The saturation field of the spin-(½, 3/2) Heisenberg zigzag ladder with unequal legs

Each cell n ∈ ℤ has spins aₙ and bₙ of lengths ½ and 3/2 (ħ = 1), and

H = H₀ − h Sᶻ_total, with H₀ = Σₙ [aₙ·bₙ + bₙ·aₙ₊₁ + 0.5 aₙ·aₙ₊₁ + 0.25 bₙ·bₙ₊₁].

Bracket h_sat, the least h at which the polarized state is a ground state.

Upper bounds are rounded up.

The polarized state has ⟨H₀⟩ = 2 × 3/4 + 0.5 × 1/4 + 0.25 × 9/4 = 2.1875 per cell. A magnon (one spin lowered by a step) of momentum k costs an eigenvalue of h + T, where the Hermitian matrix T has

T_aa = −3.5 + 0.5 cos k, T_bb = −1.75 + 0.75 cos k, T_ab = 0.5√3 (1 + e^(−ik)).

With u = cos k, det(h + T) = h² + 1.25uh − 5.25h + 0.375u² − 5u + 4.625. This is h(h − 4) at k = 0 and (h − 4)(h − 2.5) at k = π. Over all k, the largest root in h occurs at k ≈ 0.573π. Below it a magnon lowers the energy, so h_sat ≥ h₁ = 37 − 6√30 ≈ 4.136647.

For each spin let ν = s − Sᶻ and β = S⁺/√(2s). Then, summing the quadratic form over sites, H = const + β†(h + T)β + V, with

V = Σₙ [ν(aₙ)ν(bₙ) + ν(bₙ)ν(aₙ₊₁) + 0.5 ν(aₙ)ν(aₙ₊₁) + 0.25 ν(bₙ)ν(bₙ₊₁) + (h − 1.75) ν(bₙ)(ν(bₙ) − 1)/3].

Every part is nonnegative at h₁, so h_sat = h₁ exactly.

For comparison, H is the sum of the translates of

K = (1/2) (a₁·b₁ + a₂·b₂ + a₁·a₂) + b₁·a₂ + (1/4) b₁·b₂ − h[(1/2) (aᶻ₁ + aᶻ₂ + bᶻ₁ + bᶻ₂)],

whose polarized state lies below all its states with 1, 2, 3 and 4 magnons beyond h ≈ 5.886001, 3.858, 2.868 and 2.151 respectively (no larger number needs more than the highest of these), so h_sat ≤ 5.88601. Adding to K the best terms that cancel between translates gives 4.13665.

With coupling g on bₙ·bₙ₊₁, the cluster a₁…b₃ confirms each h₁ as h_sat to 0.00001:

g | h₁ | reached at
−0.25 | 4 | k = 0
0.125 | 79 − 12√39 ≈ 4.0600 | k ≈ 0.545π
0.375 | (271 − 36√21)/25 ≈ 4.2411 | k ≈ 0.613π
0.5 | (14 − 3√3)/2 ≈ 4.4019 | k ≈ 0.680π
0.75 | 5.5 | k = π
1 | 7 | k = π